The order of the levels of a power-law potential

In the continuum in three dimensions, H = −∇² + V(r) (ħ = 1, mass ½), with V(r) = r^(4/3). A level's label starts with its number of radial nodes plus one. In what order do the lowest levels come, and how short a proof does each step have?

Bounds are rounded outwards (lower ones down, upper ones up), and each staircase's heights away from the curve that it bounds, sometimes with an extra margin. Gaps between levels come from the printed numbers.

At a fixed energy ε, the reduced radial function obeys w″ = Qw, with Q = ℓ(ℓ + 1)/r² + (V − ε). By Sturm's theorem its zeros count the sector's levels below ε, and raising Q can only remove zeros. So a staircase above Q can prove that one level is below ε, and a staircase below Q that the next is above. The table lists consecutive levels from a validated integration, with the running number of states, not counting spin. It then gives the uncertified kinetic energy, the gap to the next level, between the middles of their intervals and relative to the lower one's kinetic energy, a separating ε, and the fewest steps found for the two staircases, with at most 60 each and round radii.

level | E between | states | ⟨T⟩ | gap | ε | steps
1s | 2.595 and 2.596 | 1 | 1.04 | 132% | 3.3 | 5 + 2
1p | 3.971 and 3.972 | 4 | 1.59 | 71% | 4.5 | 9 + 6
2s | 5.094 and 5.095 | 5 | 2.04 | 7.0% | 5.17 | 52 + 43
1d | 5.237 and 5.238 | 10 | 2.09 | 50% | 5.8 | 8 + 9
2p | 6.273 and 6.274 | 13 | 2.51 | 6.3% | – | none found
1f | 6.430 and 6.431 | 20 | 2.57 | 34% | 6.9 | 9 + 10
3s | 7.3104 and 7.3105 | 21 | 2.92 | 3.4% | – | none found
2d | 7.4099 and 7.4100 | 26 | 2.96 | 5.5% | – | none found
1g | 7.571 and 7.572 | 35 | 3.03 | – | – | –

Three of these pairs of staircases are written out below. On a step of height ±k², let a be k times its length. Then y = w′/w becomes k(y + k tanh a)/(k + y tanh a) for +k², and k(y − k tan a)/(k + y tan a) for −k². w starts at zero, and the last step adds a zero if it's entered with y < −k. A wall is an infinitely high step, which starts w at zero or ends the count. Each row gives the radius where a step ends, its height (proved in interval arithmetic), a, the new y and the zeros so far. The proof itself uses unrounded a and y.

For 1p < 4.5, Q = 2/r² − 4.5 + r^(4/3), and a staircase above Q must give at least one zero:
r | height | a | y | zeros
0.39 | wall | – | ∞ | 0
0.72 | 8.94 | 0.9867 | 3.955 | 0
1.05 | 0.01 | 0.03300 | 1.718 | 0
1.9 | −1.59 | 1.072 | −0.1704 | 0
2.25 | −1.15 | 0.3753 | −0.6325 | 0
2.65 | −0.54 | 0.2939 | −1.156 | 0
3.2 | 0.42 | 0.3564 | −2.398 | 0
4.6 | 3.25 | 2.524 | 1.974 | 1
∞ | wall | – | – | 1

For 2s > 4.5, Q = r^(4/3) − 4.5, and a staircase below Q must give at most one zero:
r | height | a | y | zeros
0.7 | −4.51 | 1.487 | 0.1793 | 0
1.95 | −3.88 | 2.462 | 1.911 | 1
2.5 | −2.07 | 0.7913 | 0.1940 | 1
3 | −1.11 | 0.5268 | −0.3782 | 1
3.7 | −0.18 | 0.2970 | −0.6987 | 1
∞ | 1.22 | – | k ≈ 1.105 | 1

For 1d < 5.8, Q = 6/r² − 5.8 + r^(4/3), and a staircase above Q must give at least one zero:
r | height | a | y | zeros
0.72 | wall | – | ∞ | 0
1.15 | 6.42 | 1.090 | 3.180 | 0
1.5 | −0.05 | 0.07826 | 1.495 | 0
2.55 | −1.39 | 1.238 | −0.4102 | 0
3 | −0.8 | 0.4025 | −0.9830 | 0
3.6 | 0.19 | 0.2615 | −2.059 | 0
5.1 | 3.21 | 2.687 | 2.048 | 1
∞ | wall | – | – | 1

For 2p > 5.8, Q = 2/r² − 5.8 + r^(4/3), and a staircase below Q must give at most one zero:
r | height | a | y | zeros
0.48 | 3.25 | 0.8653 | 2.579 | 0
0.78 | −1.8 | 0.4025 | 1.104 | 0
2.4 | −3.22 | 2.907 | 1.797 | 1
2.8 | −2.24 | 0.5987 | 0.4268 | 1
3.1 | −1.6 | 0.3795 | −0.06844 | 1
3.4 | −1.08 | 0.3118 | −0.4121 | 1
3.8 | −0.52 | 0.2884 | −0.7539 | 1
4.3 | 0.26 | 0.2550 | −0.9931 | 1
∞ | 1.3 | – | k ≈ 1.140 | 1

For 1f < 6.9, Q = 12/r² − 6.9 + r^(4/3), and a staircase above Q must give at least one zero:
r | height | a | y | zeros
0.92 | wall | – | ∞ | 0
1.35 | 8.18 | 1.230 | 3.395 | 0
1.65 | 1.18 | 0.3259 | 1.884 | 0
1.95 | −0.54 | 0.2205 | 1.092 | 0
2.95 | −1.29 | 1.136 | −0.4407 | 0
3.4 | −0.74 | 0.3871 | −1.000 | 0
4 | 0.2 | 0.2683 | −2.134 | 0
5.5 | 3.21 | 2.687 | 1.992 | 1
∞ | wall | – | – | 1

For 3s > 6.9, Q = r^(4/3) − 6.9, and a staircase below Q must give at most two zeros:
r | height | a | y | zeros
0.55 | −6.91 | 1.446 | 0.3304 | 0
1.5 | −6.45 | 2.413 | 2.940 | 1
1.9 | −5.19 | 0.9113 | 0.0004970 | 1
2.95 | −4.55 | 2.240 | 2.700 | 2
3.3 | −2.67 | 0.5719 | 0.7986 | 2
3.6 | −1.99 | 0.4232 | 0.1301 | 2
3.9 | −1.39 | 0.3537 | −0.2933 | 2
4.3 | −0.77 | 0.3510 | −0.7003 | 2
4.8 | 0.09 | 0.1500 | −1.005 | 2
∞ | 1.19 | – | k ≈ 1.091 | 2